Stark shift of indane at 120 kV/cm

Treat indane (SMILES c1ccc2c(c1)CCC2), in one puckered conformation, as a rigid rotor with principal axes a, b and c, ignoring nuclear spin and any torsion or inversion (whose tunnelling can average away a component of a real dipole). Its calculated dipole (B3LYP/def2-SVPD) is 0.65 D along the a axis and 0.05 D along the c axis. With no angular momentum about the field, a state is a function of the field's direction n = (x, y, z) in the frame (a, b, c). In GHz, with its rounded rotational constants, a coupling of 0.5034 per D·kV/cm and L = −i n×∇ on the unit sphere,

H = 3.52 L_x² + 1.49 L_y² + 1.08 L_z² − 39.3x − 3z.

Bound its lowest eigenvalue E, and how well 120 kV/cm orients the dipole. All claims are about this model, not about experiment.

Bounds, including derived ones and any figure marked "at least", are rounded outwards (lower ones down, upper ones up), and the field term's minimum is rounded down. Gaps and percentages come from the printed bounds.

The field term alone gives E ≥ −39.4144. To use the kinetic energy, take Barta's bound E ≥ min Hψ/ψ with ψ = exp(k·n). The linear part of this local energy is (2.57k_x − 39.3)x + (5.01k_z − 3)z, when k_y = 0, and the rest is −3.52(n×k)_x² − 1.49(n×k)_y² − 1.08(n×k)_z². Cancelling the linear part, with k ≈ (15.3, 0, 0.599), proves E ≥ −349, worse than before. The better choice k = (3.4, 0, 0.214) has

Hψ/ψ ≈ −30.562x − 1.9279z − 0.0682x² + 2.1682xz − 12.646y² − 17.2244z².

Add 17.298(x² + y² + z² − 1), which is zero, and complete the squares:

17.23(x + 0.06292z − 0.8869)² + 4.652y² + 0.005385(z − 0.4504)² − 30.8517.

Done in exact fractions, this gives E ≥ −30.852.

From above, k = (3.9, 0, 0.24) has |⟨n⟩| = coth 2|k| − 1/(2|k|) = 0.8720373, with |k| = 3.907378, and energy (0.8720373/3.907378)(1.285·3.9² + 2.505·0.24² − 39.3·3.9 − 3·0.24). Hence E ≤ −29.972.

For a convergent ladder, keep the spherical harmonics up to J, and within the rest replace the field term by its minimum, about −39.4144. That lowers H and leaves only shell J + 1 coupled; higher shells lie above 1.08(J + 2)(J + 3) − 39.4144. At J = 0 the coupled levels solve E = −39.3²/[3(−36.84 − E)] − 3²/[3(−34.40 − E)], the rest of shell 1 lies at −34.81, and the bound is the least of all these.

J | lower | Ritz (upper) | gap/|E| | time
0 | −48 | 0 | 160% | 4 ms
1 | −44 | −21 | 77% | 5 ms
2 | −37.6 | −27.7 | 33% | 5 ms
3 | −31.7 | −29.5 | 7.3% | 6 ms
4 | −30.11 | −29.93 | 0.60% | 6 ms
5 | −30.003 | −29.992 | 0.037% | 8 ms
6 | −29.99735 | −29.99688 | 0.0016% | 9 ms
7 | −29.997166 | −29.997150 | 5.3×10⁻⁵% | 10 ms
8 | −29.997161 | −29.997160 | 3.3×10⁻⁶% | 20 ms

So the exponentials miss E by 2.8% from below and 0.084% from above, and the ladder passes them at J = 4 and J = 5. Second-order perturbation theory, −(39.3²/2.57 + 3²/5.01)/3 = −201, is too low by at least 170. Harmonic libration about the field, with quanta 9.287 and 10.84, gives half their sum less 39.4144, or −29.35, too high by at least 0.64. Taken alone, the dipole along a gives [−29.918, −29.917] and the dipole along c gives [−0.55585, −0.55584]; their sum is too low by at least 0.47.

E is concave in the field, and its slope against the relative field is −√(39.3² + 3²)⟨cos⟩, for the angle between dipole and field. At 118.8 and 121.2 kV/cm it is at least −29.65355 and −30.34104, against at most −29.99716 midway. So (−29.65355 + 29.99716)/0.01 ≤ √(39.3² + 3²)⟨cos⟩ ≤ (−29.99716 + 30.34104)/0.01, and for indane ⟨cos⟩ lies in [0.87178, 0.87248]. The last Ritz state has ⟨n⟩ = (0.871, 0, 0.053), uncertified, for a dipole along (0.997, 0, 0.076). The next eigenvalue of this H, 2.57 above E without a field, lies in [−18.42169, −18.42168] by the last row's matrices, which is 11.5754 to 11.5755 above it.

Gaps and ratios use the printed bounds unless stated. Intermediate decimals and uncertified values are each rounded from full precision. The comparisons with E use the table's best bounds, which are tighter than the worked exponentials'.